NHe⁷⁺ at a bond length of 0.12: a two-sided bound from Temple's inequality, with a James–Coolidge function

Electrons 1 and 2 move around two fixed nuclei on the z axis: A, of charge 7, at z = −0.06, and B, of charge 2, at z = 0.06. Electron 1's distances from them are a₁ and b₁, electron 2's are a₂ and b₂, u is the distance between the electrons, and ∇ acts on the coordinates of both. E is the ground-state energy. In atomic units, without the constant Coulomb energy between A and B,
  H = −∇²/2 + V, with V = −7/a₁ − 7/a₂ − 2/b₁ − 2/b₂ + 1/u.
The task is to bound E from both sides, without a basis set. Proved bounds are rounded outwards at each step, starting from unrounded values, and the window comes from the printed bounds.

Use the prolate spheroidal coordinates λ₁ = (a₁ + b₁)/0.12 and μ₁ = (a₁ − b₁)/0.12, let p₁ = λ₁² − μ₁², and likewise for electron 2, so that V = 1/u − 150λ₁/p₁ − 150λ₂/p₂ + 250μ₁/(3p₁) + 250μ₂/(3p₂). The ground state is unique and positive, so it is a function of λ₁, μ₁, λ₂, μ₂ and u that is symmetric in 1 and 2. With Δ = ∇²,
  |∇λ₁|² = 2500(λ₁² − 1)/(9p₁), |∇μ₁|² = 2500(1 − μ₁²)/(9p₁), |∇u|² = 2, Δλ₁ = 5000λ₁/(9p₁), Δμ₁ = −5000μ₁/(9p₁), Δu = 4/u,
  ∇λ₁·∇u = (λ₁(p₁ − λ₂² − μ₂² + 2500u²/9) + 2λ₂μ₁μ₂)/(2up₁),
  ∇μ₁·∇u = −(μ₁(−p₁ − λ₂² − μ₂² + 2500u²/9) + 2λ₁λ₂μ₂)/(2up₁),
and likewise with 1 and 2 exchanged. The other products of gradients are 0.

Let E₁ be the next level among states of this form. On these states (H − E)(H − E₁) ≥ 0, as no level lies between. For a trial state with mean ⟨H⟩ < E₁ and variance σ² = ⟨H²⟩ − ⟨H⟩², that gives
  ⟨H⟩ − σ²/(E₁ − ⟨H⟩) ≤ E ≤ ⟨H⟩ (Temple's inequality).
E₁ may be replaced by a proved lower bound that is still above ⟨H⟩, but not by a variational estimate, which is too high. So first bound E₁ from below.

Leaving out the repulsion can only lower each level, and leaves sums of two orbital energies. The two orbitals have opposite angular momenta about the axis, and a larger angular momentum costs more. The lowest such state of this form is 1σ², and every other is at least as high as 1σ2σ or 1π².

To bound the orbital energies from below, let T = (k² − ∇²)/2 for one electron, and let −U be its attraction to the nuclei. By the Birman–Schwinger principle, it has as many levels below −k²/2 as kT⁻¹U has eigenvalues above k. For one nucleus of charge Z, that operator's eigenvalues are Z/n, and its eigenfunctions are the Sturmians of shell n, which are hydrogen-like orbitals that all have the exponent k. Keep the shells n ≤ N on each nucleus, and raise its other eigenvalues to Z/(N + 1). The result is the constant 9/(N + 1) plus an operator of finite rank, whose eigenvalues come from the Sturmians' overlaps, such as (1 + kR) exp(−kR) for two 1s Sturmians a distance R apart. Solving for k, separately for each parity in x and y, gives these lower bounds:
  orbital | N = 1 | N = 2 | N = 3
  1σ | −36.93 | −36.58 | −36.50
  2σ | −10.90 | −10.44 | −10.41
  1π | −10.13 | −10.03 | −10.01
Those for N = 3 were verified in interval arithmetic. They give −46.91 for 1σ2σ and −20.02 for 1π², which proves E₁ ≥ −46.91.

Now take ψ = P exp(−S), with P a polynomial and S = α(λ₁ + λ₂) + β(μ₁ + μ₂). Then
  Hψ = (WP + ∇S·∇P − ΔP/2) exp(−S), with W = V + ΔS/2 − |∇S|²/2.
If every term of P has a factor 1 + u/2 or u², the pole 1/u cancels. The variance is the mean square of Hψ/ψ − ⟨H⟩, the deviation of the local energy. The tables of regions show where that is large, but do not steer the search. Each round screens the unused terms in a fixed list of 46, with rough integrals and exponents. It shortlists the three that look best and, at random, up to three that look poorer, optimizes these more accurately, and keeps whichever gives the least σ². From round 4 on, it also keeps the runner-up, not counting near-ties, if that cuts σ² by a further 12% or so. For each state that is kept, P is optimized again after S is rounded. These rounds are only computed, and the last state is then treated rigorously.

Start with S = 0.5(λ₁ + λ₂) + 0.32(μ₁ + μ₂) and P = 1 + u/2.
Then ⟨H⟩ ≈ −67.86 and σ² ≈ 15. Temple's correction is about 15/21 ≈ 0.71.

Round 1. Of five regions, which may overlap, these have the largest shares of the variance:
  region | probability | share of σ² | mean deviation there
  u < 0.2 | 31% | 52% | −1
  an electron within 0.05 of a nucleus | 11% | 54% | −1
  μ₁μ₂ > 0.4 | 13% | 23% | −3
With the parameters that minimize σ² for each shortlisted term:
  term | its coefficient | ⟨H⟩ | σ²
  u²(λ₁λ₂μ₁ + λ₁λ₂μ₂) | no gain (meaning under about 1%)
  λ₁λ₂u² | no gain
  (1 + u/2)(μ₁² + μ₂²) | 0.026 | −67.88 | 3.41
  (1 + u/2)(λ₁μ₁² + λ₂μ₂²) | 0.018 | −67.87 | 6.21
  (1 + u/2)(λ₁μ₂² + λ₂μ₁²) | 0.0055 | −67.88 | 6.15
  μ₁μ₂u³ | −0.20 | −67.86 | 14.4
Keep (1 + u/2)(μ₁² + μ₂²). Rounded, S = 0.493(λ₁ + λ₂) + 0.305(μ₁ + μ₂) and P = (1 + u/2)(1 + 0.026(μ₁² + μ₂²)).
Then ⟨H⟩ ≈ −67.88 and σ² ≈ 3.4. Temple's correction is about 3.4/21 ≈ 0.16.

Round 2. Of five regions, which may overlap, these have the largest shares of the variance:
  region | probability | share of σ² | mean deviation there
  u < 0.2 | 30% | 49% | −1.4
  an electron over 0.3 from both nuclei | 24% | 23% | 0.5
  μ₁μ₂ > 0.4 | 13% | 21% | −1.4
With the parameters that minimize σ² for each shortlisted term:
  term | its coefficient | ⟨H⟩ | σ²
  u³ | −0.50 | −67.899 | 2.24
  u² | −0.46 | −67.907 | 0.938
  (1 + u/2)(λ₁μ₁² + λ₂μ₂²) | no gain
  u²(λ₁ + λ₂) | −0.030 | −67.898 | 2.22
Keep u². Rounded, S = 0.488(λ₁ + λ₂) + 0.305(μ₁ + μ₂) and P = (1 + u/2)(1 + 0.027(μ₁² + μ₂²)) − 0.5u².
Then ⟨H⟩ ≈ −67.905 and σ² ≈ 0.97. Temple's correction is about 0.97/21 ≈ 0.046.

Round 3. Of five regions, which may overlap, these have the largest shares of the variance:
  region | probability | share of σ² | mean deviation there
  u < 0.2 | 31% | 43% | −0.1
  an electron within 0.05 of a nucleus | 11% | 30% | within ±0.05
  an electron over 0.3 from both nuclei | 22% | 32% | −0.4
With the parameters that minimize σ² for each shortlisted term:
  term | its coefficient | ⟨H⟩ | σ²
  u³(λ₁ + λ₂) | 0.016 | −67.908 | 0.793
  (1 + u/2)(λ₁λ₂μ₁ + λ₁λ₂μ₂) | no gain
  u²(λ₁λ₂μ₁ + λ₁λ₂μ₂) | no gain
  (1 + u/2)(λ₁μ₂² + λ₂μ₁²) | no gain
  u⁴ | 0.28 | −67.909 | 0.778
  u³ | 0.41 | −67.909 | 0.704
Keep u³. Rounded, S = 0.487(λ₁ + λ₂) + 0.304(μ₁ + μ₂) and P = (1 + u/2)(1 + 0.027(μ₁² + μ₂²)) − 0.7u² + 0.4u³.
Then ⟨H⟩ ≈ −67.909 and σ² ≈ 0.71. Temple's correction is about 0.71/21 ≈ 0.034.

Round 4. Of five regions, which may overlap, these have the largest shares of the variance:
  region | probability | share of σ² | mean deviation there
  u < 0.2 | 31% | 46% | 0.1
  an electron within 0.05 of a nucleus | 11% | 34% | −0.2
  an electron over 0.3 from both nuclei | 23% | 27% | −0.2
With the parameters that minimize σ² for each shortlisted term:
  term | its coefficient | ⟨H⟩ | σ²
  (1 + u/2)(μ₁³ + μ₂³) | 0.0026 | −67.909 | 0.595
  u³(μ₁ + μ₂) | no gain
  λ₁λ₂(1 + u/2) | −0.00084 | −67.910 | 0.635
  (1 + u/2)(μ₁²μ₂ + μ₁μ₂²) | −0.0011 | −67.909 | 0.693
  (1 + u/2)(λ₁μ₁μ₂ + λ₂μ₁μ₂) | no gain
  (1 + u/2)(λ₁²λ₂ + λ₁λ₂²) | −0.000071 | −67.910 | 0.609
The table's best two together give σ² ≈ 0.500.
Keep (1 + u/2)(μ₁³ + μ₂³) and (1 + u/2)(λ₁²λ₂ + λ₁λ₂²). Rounded, S = 0.485(λ₁ + λ₂) + 0.307(μ₁ + μ₂) and P = (1 + u/2)(1 + 0.028(μ₁² + μ₂²) + 0.002(μ₁³ + μ₂³) − 0.00007(λ₁²λ₂ + λ₁λ₂²)) − 0.75u² + 0.5u³.
Then ⟨H⟩ ≈ −67.909 and σ² ≈ 0.52. Temple's correction is about 0.52/21 ≈ 0.025.

Round 5. Of five regions, which may overlap, these have the largest shares of the variance:
  region | probability | share of σ² | mean deviation there
  u < 0.2 | 31% | 47% | 0.1
  an electron within 0.05 of a nucleus | 11% | 34% | within ±0.05
  an electron over 0.3 from both nuclei | 22% | 28% | −0.3
With the parameters that minimize σ² for each shortlisted term:
  term | its coefficient | ⟨H⟩ | σ²
  μ₁μ₂(1 + u/2) | no gain
  u²(λ₁ + λ₂) | 0.030 | −67.910 | 0.441
  (1 + u/2)(λ₁μ₁ + λ₂μ₂) | 0.0024 | −67.911 | 0.459
  (1 + u/2)(λ₁ + λ₂) | 0.035 | −67.910 | 0.412
  u²(μ₁² + μ₂²) | −0.024 | −67.910 | 0.462
Keep (1 + u/2)(λ₁ + λ₂). Rounded, S = 0.515(λ₁ + λ₂) + 0.307(μ₁ + μ₂) and P = (1 + u/2)(1 + 0.033(μ₁² + μ₂²) + 0.003(μ₁³ + μ₂³) − 0.00008(λ₁²λ₂ + λ₁λ₂²) + 0.035(λ₁ + λ₂)) − 0.9u² + 0.6u³.
Then ⟨H⟩ ≈ −67.910 and σ² ≈ 0.42. Temple's correction is about 0.42/21 ≈ 0.020.

Round 6. With the parameters that minimize σ² for each shortlisted term:
  term | its coefficient | ⟨H⟩ | σ²
  (1 + u/2)(λ₁μ₁ + λ₂μ₂) | 0.0032 | −67.911 | 0.362
  (1 + u/2)(μ₁ + μ₂) | 0.025 | −67.910 | 0.400
  μ₁μ₂u² | no gain
  u²(λ₁λ₂μ₁ + λ₁λ₂μ₂) | no gain
  u²(λ₁ + λ₂) | 0.026 | −67.911 | 0.387
  u⁴ | −0.50 | −67.910 | 0.389
Keep (1 + u/2)(λ₁μ₁ + λ₂μ₂). Rounded, S = 0.516(λ₁ + λ₂) + 0.309(μ₁ + μ₂) and P = (1 + u/2)(1 + 0.033(μ₁² + μ₂²) + 0.003(μ₁³ + μ₂³) − 0.00008(λ₁²λ₂ + λ₁λ₂²) + 0.037(λ₁ + λ₂) + 0.003(λ₁μ₁ + λ₂μ₂)) − 0.9u² + 0.6u³.
Then ⟨H⟩ ≈ −67.911 and σ² ≈ 0.37. Temple's correction is about 0.37/21 ≈ 0.018.

Round 7. Of five regions, which may overlap, these have the largest shares of the variance:
  region | probability | share of σ² | mean deviation there
  u < 0.2 | 31% | 46% | 0.1
  an electron within 0.05 of a nucleus | 11% | 36% | within ±0.05
  μ₁μ₂ > 0.4 | 13% | 30% | within ±0.05
With the parameters that minimize σ² for each shortlisted term:
  term | its coefficient | ⟨H⟩ | σ²
  u³(λ₁ + λ₂) | no gain
  (1 + u/2)(λ₁μ₁μ₂ + λ₂μ₁μ₂) | no gain
  u²(λ₁ + λ₂) | 0.027 | −67.912 | 0.337
  u³(μ₁³ + μ₂³) | no gain
Two more, within 2% of the best, are left out of the table.
Keep u²(λ₁ + λ₂). Rounded, S = 0.513(λ₁ + λ₂) + 0.308(μ₁ + μ₂) and P = (1 + u/2)(1 + 0.033(μ₁² + μ₂²) + 0.003(μ₁³ + μ₂³) − 0.00013(λ₁²λ₂ + λ₁λ₂²) + 0.034(λ₁ + λ₂) + 0.003(λ₁μ₁ + λ₂μ₂)) − u² + 0.3u³ + 0.03u²(λ₁ + λ₂).
Then ⟨H⟩ ≈ −67.911 and σ² ≈ 0.34. Temple's correction is about 0.34/21 ≈ 0.016.

Round 8. With the parameters that minimize σ² for each shortlisted term:
  term | its coefficient | ⟨H⟩ | σ²
  u³(λ₁ + λ₂) | −0.029 | −67.912 | 0.318
  u²(μ₁² + μ₂²) | no gain
  u⁴ | −0.53 | −67.912 | 0.310
  u³(μ₁³ + μ₂³) | no gain
One more, within 2% of the best, is left out of the table.
Keep u⁴. Rounded, S = 0.515(λ₁ + λ₂) + 0.308(μ₁ + μ₂) and P = (1 + u/2)(1 + 0.033(μ₁² + μ₂²) + 0.003(μ₁³ + μ₂³) − 0.00013(λ₁²λ₂ + λ₁λ₂²) + 0.036(λ₁ + λ₂) + 0.003(λ₁μ₁ + λ₂μ₂)) − 1.1u² + 0.8u³ + 0.03u²(λ₁ + λ₂) − 0.5u⁴.
Then ⟨H⟩ ≈ −67.912 and σ² ≈ 0.31. Temple's correction is about 0.31/21 ≈ 0.015.

Round 9. Of five regions, which may overlap, these have the largest shares of the variance:
  region | probability | share of σ² | mean deviation there
  u < 0.2 | 31% | 43% | 0.1
  an electron within 0.05 of a nucleus | 11% | 36% | −0.1
  μ₁μ₂ > 0.4 | 13% | 30% | within ±0.05
With the parameters that minimize σ² for each shortlisted term:
  term | its coefficient | ⟨H⟩ | σ²
  u²(λ₁λ₂μ₁ + λ₁λ₂μ₂) | −0.00073 | −67.912 | 0.307
  μ₁μ₂u² | −0.040 | −67.912 | 0.295
  (1 + u/2)(λ₁λ₂μ₁ + λ₁λ₂μ₂) | −0.00044 | −67.912 | 0.287
  u²(μ₁ + μ₂) | no gain
  u⁴(μ₁ + μ₂) | no gain
  μ₁μ₂(1 + u/2) | −0.0026 | −67.912 | 0.296
Keep (1 + u/2)(λ₁λ₂μ₁ + λ₁λ₂μ₂). Rounded, S = 0.516(λ₁ + λ₂) + 0.308(μ₁ + μ₂) and P = (1 + u/2)(1 + 0.033(μ₁² + μ₂²) + 0.003(μ₁³ + μ₂³) − 0.00014(λ₁²λ₂ + λ₁λ₂²) + 0.037(λ₁ + λ₂) + 0.004(λ₁μ₁ + λ₂μ₂) − 0.0004(λ₁λ₂μ₁ + λ₁λ₂μ₂)) − 1.1u² + 0.8u³ + 0.03u²(λ₁ + λ₂) − 0.5u⁴.
Then ⟨H⟩ ≈ −67.912 and σ² ≈ 0.29. Temple's correction is about 0.29/21 ≈ 0.014.

Round 10. With the parameters that minimize σ² for each shortlisted term:
  term | its coefficient | ⟨H⟩ | σ²
  λ₁λ₂u² | 0.0044 | −67.912 | 0.272
  u³(λ₁μ₁ + λ₂μ₂) | no gain
  u²(λ₁λ₂μ₁ + λ₁λ₂μ₂) | no gain
Two more, within 2% of the best, are left out of the table.
Keep λ₁λ₂u². Rounded, S = 0.51(λ₁ + λ₂) + 0.308(μ₁ + μ₂) and P = (1 + u/2)(1 + 0.032(μ₁² + μ₂²) + 0.003(μ₁³ + μ₂³) − 0.0002(λ₁²λ₂ + λ₁λ₂²) + 0.031(λ₁ + λ₂) + 0.004(λ₁μ₁ + λ₂μ₂) − 0.0004(λ₁λ₂μ₁ + λ₁λ₂μ₂)) − 1.1u² + 1.04u³ + 0.0122u²(λ₁ + λ₂) − 0.7u⁴ + 0.0045λ₁λ₂u².
Then ⟨H⟩ ≈ −67.911 and σ² ≈ 0.28. Temple's correction is about 0.28/21 ≈ 0.013.

Round 11. Of five regions, which may overlap, these have the largest shares of the variance:
  region | probability | share of σ² | mean deviation there
  u < 0.2 | 31% | 45% | 0.1
  an electron within 0.05 of a nucleus | 11% | 33% | −0.1
  an electron over 0.3 from both nuclei | 22% | 28% | −0.2
With the parameters that minimize σ² for each shortlisted term:
  term | its coefficient | ⟨H⟩ | σ²
  (1 + u/2)(λ₁³ + λ₂³) | 0.000053 | −67.912 | 0.252
  u³(λ₁ + λ₂) | no gain
  μ₁μ₂u² | −0.034 | −67.912 | 0.260
  μ₁μ₂(1 + u/2) | −0.0022 | −67.912 | 0.263
  u³(μ₁²μ₂ + μ₁μ₂²) | no gain
Keep (1 + u/2)(λ₁³ + λ₂³). Rounded, S = 0.514(λ₁ + λ₂) + 0.308(μ₁ + μ₂) and P = (1 + u/2)(1 + 0.033(μ₁² + μ₂²) + 0.003(μ₁³ + μ₂³) − 0.0002(λ₁²λ₂ + λ₁λ₂²) + 0.036(λ₁ + λ₂) + 0.004(λ₁μ₁ + λ₂μ₂) − 0.00046(λ₁λ₂μ₁ + λ₁λ₂μ₂) + 0.000052(λ₁³ + λ₂³)) − 1.1u² + 1.32u³ − 0.01u²(λ₁ + λ₂) − 0.9u⁴ + 0.0074λ₁λ₂u².
Then ⟨H⟩ ≈ −67.912 and σ² ≈ 0.26. Temple's correction is about 0.26/21 ≈ 0.012.

Round 12. With the parameters that minimize σ² for each shortlisted term:
  term | its coefficient | ⟨H⟩ | σ²
  u²(λ₁μ₂² + λ₂μ₁²) | no gain
  (1 + u/2)(λ₁² + λ₂²) | −0.0014 | −67.912 | 0.217
  u³(λ₁ + λ₂) | −0.091 | −67.912 | 0.237
  λ₁λ₂(1 + u/2) | 0.0024 | −67.912 | 0.229
  u³(μ₁²μ₂ + μ₁μ₂²) | no gain
  u²(μ₁³ + μ₂³) | no gain
Keep (1 + u/2)(λ₁² + λ₂²). Rounded, S = 0.511(λ₁ + λ₂) + 0.308(μ₁ + μ₂) and P = (1 + u/2)(1 + 0.033(μ₁² + μ₂²) + 0.003(μ₁³ + μ₂³) − 0.00018(λ₁²λ₂ + λ₁λ₂²) + 0.035(λ₁ + λ₂) + 0.004(λ₁μ₁ + λ₂μ₂) − 0.0004(λ₁λ₂μ₁ + λ₁λ₂μ₂) + 0.00016(λ₁³ + λ₂³) − 0.0014(λ₁² + λ₂²)) − 1.03u² + 1.4u³ − 0.015u²(λ₁ + λ₂) − 0.95u⁴ + 0.0074λ₁λ₂u².
Then ⟨H⟩ ≈ −67.912 and σ² ≈ 0.22. Temple's correction is about 0.22/21 ≈ 0.010.
One more round still finds a gain, but only 12 rounds were planned, so stop here.

For the last state kept, Neumann's expansion of 1/u reduces the integrals to one dimension, where they were enclosed in interval arithmetic. One term of (Hψ)² has a factor 1/u², which that expansion can't treat. It is the square of a vector's component along the line between the electrons, and where they are close it was bounded by the whole vector's square, which adds a little to the variance. The result is ⟨H⟩ ≈ −67.91208 and σ² ≤ 0.226. Temple's correction is at most 0.226/21.0 ≤ 0.0108, which proves −67.9229 ≤ E ≤ −67.9120, a window of 0.011.